Charge transfer with three strictly correlated electrons on 6 sites of a triangular lattice

A finite lattice model has three electrons, at most one per site. Along two unit vectors at 60°, the sites are A (3,0), B (4,0), C (0,1), D (1,1), E (2,1), F (3,1):

       A B
  C D E F

The Coulomb pair energy 100/r is rounded to w = 100, 58, 50, 38, 33, 28 at squared distances r² = 1, 3, 4, 7, 9, 13. For 0 ≤ x ≤ 0.6 the mean occupations are ρ = A 1 − x, B 0.6, C 0.05 + x, D 0.2 + x, E 0.55, F 0.6 − x. A plan is a mixture of configurations (lists of occupied sites) with these means, and V(x) is the least mean repulsion of any plan.

The pair energies are
    B  C   D   E   F
A 100 38  58 100 100
B     28  38  58 100
C        100  50  33
D            100  50
E                100

Lower bounds. For a potential u on the sites, let c be the least of repulsion minus summed u over the 20 configurations. Averaging over a plan gives V(x) ≥ c + Σ u_i ρ_i(x), a line of slope u_C + u_D − u_A − u_F. Each u below is optimal at the stated x, and a configuration that attains c is in brackets.
1. At x = 0, u = (171, 129, 0, 37, 129, 171) has c = 258 − 429 = −171 (ABE) and Σuρ = 429.35 − 305x, so V ≥ 258.35 − 305x.
2. At x = 0.6, u = (30, 0, 0, 60, 30, 12) has c = 196 − 90 = 106 (ABD) and Σuρ = 65.7 + 18x, so V ≥ 171.7 + 18x.
3. Lines 1 and 2 cross at x ≈ 0.27, where u = (122, 70, 0, 60, 122, 82) has c = 196 − 252 = −56 (ABD) and Σuρ = 292.3 − 144x, so V ≥ 236.3 − 144x.
4. Lines 1 and 3 cross at x ≈ 0.14, where u = (122, 102, 0, 37, 107, 122) has c = 258 − 331 = −73 (ABE) and Σuρ = 322.65 − 207x, so V ≥ 249.65 − 207x.
5. Lines 2 and 3 cross at x ≈ 0.40, where u = (52, 0, 0, 60, 52, 12) has c = 196 − 112 = 84 (ABD) and Σuρ = 99.8 − 4x, so V ≥ 183.8 − 4x.
6. Lines 1 and 4 cross at x ≈ 0.09, where u = (149, 129, 0, 37, 107, 149) has c = 258 − 385 = −127 (ABE) and Σuρ = 382.05 − 261x, so V ≥ 255.05 − 261x.
7. Lines 3 and 4 cross at x ≈ 0.21, where u = (122, 70, 0, 37, 99, 82) has c = 196 − 229 = −33 (ABD) and Σuρ = 275.05 − 167x, so V ≥ 242.05 − 167x.
8. Lines 4 and 7 cross at x = 0.19, where u = (122, 102, 0, 37, 99, 114) has c = 196 − 261 = −65 (ABD) and Σuρ = 313.45 − 199x, so V ≥ 248.45 − 199x.

Upper bounds. At both ends, and wherever the highest line changes, a plan attains it:
x = 0: 0.4 ABE + 0.2 ABF + 0.2 ADF + 0.15 AEF + 0.05 ACF costs 0.4·258 + 0.2·300 + 0.2·208 + 0.15·300 + 0.05·171 = 258.35.
Lines 1 and 6, x = 3.3/44 = 0.075: 0.475 ABE + 0.275 ADF + 0.125 ACF + 0.075 BEF + 0.05 ABF costs 0.475·258 + 0.275·208 + 0.125·171 + 0.075·258 + 0.05·300 = 235.475.
Lines 6 and 4, x = 5.4/54 = 0.1: 0.5 ABE + 0.25 ADF + 0.15 ACF + 0.05 BDF + 0.05 BEF costs 0.5·258 + 0.25·208 + 0.15·171 + 0.05·188 + 0.05·258 = 228.95.
Lines 4 and 8, x = 1.2/8 = 0.15: 0.45 ABE + 0.3 ADF + 0.1 ACF + 0.1 BCE + 0.05 BDF costs 0.45·258 + 0.3·208 + 0.1·171 + 0.1·136 + 0.05·188 = 218.6.
Lines 8 and 7, x = 6.4/32 = 0.2: 0.35 ABE + 0.35 ADF + 0.2 BCE + 0.05 ABD + 0.05 ACF costs 0.35·258 + 0.35·208 + 0.2·136 + 0.05·196 + 0.05·171 = 208.65.
Lines 7 and 3, x = 5.75/23 = 0.25: 0.35 ADF + 0.25 ABE + 0.25 BCE + 0.1 ABD + 0.05 ACE costs 0.35·208 + 0.25·258 + 0.25·136 + 0.1·196 + 0.05·188 = 200.3.
Lines 3 and 5, x = 52.5/140 = 0.375: 0.25 BCE + 0.225 ABD + 0.225 ADF + 0.175 ACE + 0.125 BDE costs 0.25·136 + 0.225·196 + 0.225·208 + 0.175·188 + 0.125·196 = 182.3.
Lines 5 and 2, x = 12.1/22 = 0.55: 0.35 ACD + 0.3 BDE + 0.25 BCE + 0.05 ABD + 0.05 ADF costs 0.35·196 + 0.3·196 + 0.25·136 + 0.05·196 + 0.05·208 = 181.6.
x = 0.6: 0.4 ACD + 0.35 BDE + 0.2 BCE + 0.05 BCD costs 0.4·196 + 0.35·196 + 0.2·136 + 0.05·166 = 182.5.
Mixing neighbouring plans attains it in between, so V is exact throughout. Its greatest sag below its end-to-end chord is 28.64, and relative to that the largest gap was 74% with 2 lines, 16% with 3, 12% with 4, 3.1% with 5 or 6 and 1.1% with 7.

At a kink two potentials are optimal, so their difference stops a combination of counts n from fluctuating:
x | slope | in every optimal plan
0.075 | −305 → −261 | n(BCD) = 1
0.1 | −261 → −207 | n(CDE) = 1
0.15 | −207 → −199 | n(EF) = 1
0.2 | −199 → −167 | n(BF) = 1
0.25 | −167 → −144 | n(DE) = 1
0.375 | −144 → −4 | n(CD) = 1
0.55 | −4 → 18 | n(AE) = 1
For any bias b between −144 and −4, V(x) − bx is least at x = 0.375.